Cutting a 3×3 torus into fragments: lower bounds in the attractive Hubbard model

The nine sites have one orbital each, and the 18 bonds are 1–2–3, 4–5–6, 7–8–9, 1–3, 1–4, 1–7, 2–5, 2–8, 3–6, 3–9, 4–6, 4–7, 5–8, 6–9 and 7–9. The Hamiltonian is H = −t Σ hᵢⱼ + U Σ nᵢ↑nᵢ↓, where hᵢⱼ = Σσ (c†ᵢσ cⱼσ + h.c.) hops along a bond. Here t = 1 and U = −4, so energies are in units of t.

We bound E₀, the lowest energy of this finite lattice model with seven electrons, using interacting pieces of at most six sites.

Bounds are rounded outwards (lower ones down, upper ones up, after a tiny safety margin that can shift even round values). Gaps and percentages come from the printed numbers.

From above, the best determinant found gives −19.573 and a Lanczos vector of spin 1/2 over 10,584 determinants gives E₀ ≤ −20.673, with a hopping energy of −11.7. For a lower bound, put xᵢ = nᵢ − 1 and qᵢ = xᵢ²/2. Since Σxᵢ = −2, the on-site terms equal −4Σqᵢ + 4, and any multiple μ(Σxᵢ + 2) can be subtracted. If H is cut into pieces, E₀ is at least the sum of their lowest eigenvalues, each taken over all electron numbers N and spins S (Anderson's bound).

Start with the stars (a site and its neighbours). Each term is shared equally among those of the nine pieces that contain it. Here μ = −1.2, which leaves a constant of 6.4. Like pieces share a row.

piece | how many | N, S | energy ≥
−(1/3)(h₁₂ + h₁₃ + h₁₄ + h₁₇ + h₂₃ + h₄₇) − 0.8(q₁ + q₂ + q₃ + q₄ + q₇) + 0.24(x₁ + x₂ + x₃ + x₄ + x₇) | 9 | 2, 0 | −3.890

So E₀ ≥ 6.4 − 9×3.890 = −28.610. The pieces' ground states disagree: ⟨h₁₂⟩ is 0.54 in {1, 2, 3, 6, 9} but 0.95 in {1, 2, 3, 5, 8} (the symmetry-averaged trial state has 0.65), and ⟨q₁⟩ is 0.306 in {1, 2, 3, 4, 7} but 0.405 in {1, 4, 7, 8, 9} (the trial state has 0.360). Moving a little of a term to the piece where it contributes the higher energy raises the sum.

The next table tunes the shares, then adds a free-electron piece that spans the whole graph (its minimum is −Σ|one-electron levels|), and then lets overlapping pieces trade terms Sᵢ·Sⱼ, xᵢxⱼ and longer hops that cancel in the sum. Each entry has its own tuned μ.

pieces | how many | sites in each | equal | tuned | free piece | trades | gap/hopping energy | seconds
bonds | 18 | 2 | −35.87 | −35.87 | −26.21 | −26.21 | 47% | 0.1
stars | 9 | 5 | −27.93 | −24.94 | −24.06 | −23.72 | 26% | 1.0
connected triples | 42 | 3 | −32.58 | −29.61 | −25.34 | −25.20 | 39% | 0.4
triangles and squares | 15 | 3–4 | −28.00 | −26.45 | −24.86 | −23.88 | 27% | 0.5
connected sets of four | 81 | 4 | −29.81 | −26.45 | −24.70 | −23.63 | 25% | 1.4
fused triangles and squares (joined in pairs where they share a bond) | 6 | 6 | −23.80 | −23.24 | −23.23 | −22.74 | 18% | 3.2

For the fused triangles and squares, the three steps remove 18%, 0.3% and 16% of the equal shares' gap. The connected sets of four end above the stars, although the latter have up to five sites.

Here is a whole certificate on the fused triangles and squares, with the shares from the column “trades” rounded. Here μ = −0.49, which leaves a constant of 4.98. Copies are images under the symmetries of H. A piece's slack is its mean in the symmetry-averaged trial state less its bound.

piece | copies | N, S | energy ≥ | slack
−0.15(h₁₂ + h₁₃ + h₂₃ + h₄₅ + h₄₆ + h₅₆) − 0.47(h₁₄ + h₂₅ + h₃₆) + 0.12(h₁₅ + h₁₆ + h₂₄ + h₂₆ + h₃₄ + h₃₅) − (q₁ + q₂ + q₃ + q₄ + q₅ + q₆) + 0.18(x₁ + x₂ + x₃ + x₄ + x₅ + x₆) + 0.02(x₁x₂ + x₁x₃ + x₂x₃ + x₄x₅ + x₄x₆ + x₅x₆) − 0.04(x₁x₄ + x₂x₅ + x₃x₆) + 0.67(S₁·S₂ + S₁·S₃ + S₂·S₃ + S₄·S₅ + S₄·S₆ + S₅·S₆) − 1.34(S₁·S₄ + S₂·S₅ + S₃·S₆) | 6 | 6, 0 | −4.280 | 0.316
−0.23(h₁₂ + h₁₃ + h₁₄ + h₁₇ + h₂₃ + h₂₅ + h₂₈ + h₃₆ + h₃₉ + h₄₅ + h₄₆ + h₄₇ + h₅₆ + h₅₈ + h₆₉ + h₇₈ + h₇₉ + h₈₉) − 0.24(h₁₅ + h₁₆ + h₁₈ + h₁₉ + h₂₄ + h₂₆ + h₂₇ + h₂₉ + h₃₄ + h₃₅ + h₃₇ + h₃₈ + h₄₈ + h₄₉ + h₅₇ + h₅₉ + h₆₇ + h₆₈) − 0.23(x₁ + x₂ + x₃ + x₄ + x₅ + x₆ + x₇ + x₈ + x₉) | 1 | free | −2.231 | 0.363

So E₀ ≥ 4.98 − 6×4.280 − 2.231 = −22.931. The slacks of all copies add up to 2.259, which is this certificate's gap up to rounding, and 84% of that lies in the piece on {1, 2, 3, 4, 5, 6} and its images. The best entry in the table of all the cuts gives −22.74 ≤ E₀ ≤ −20.673.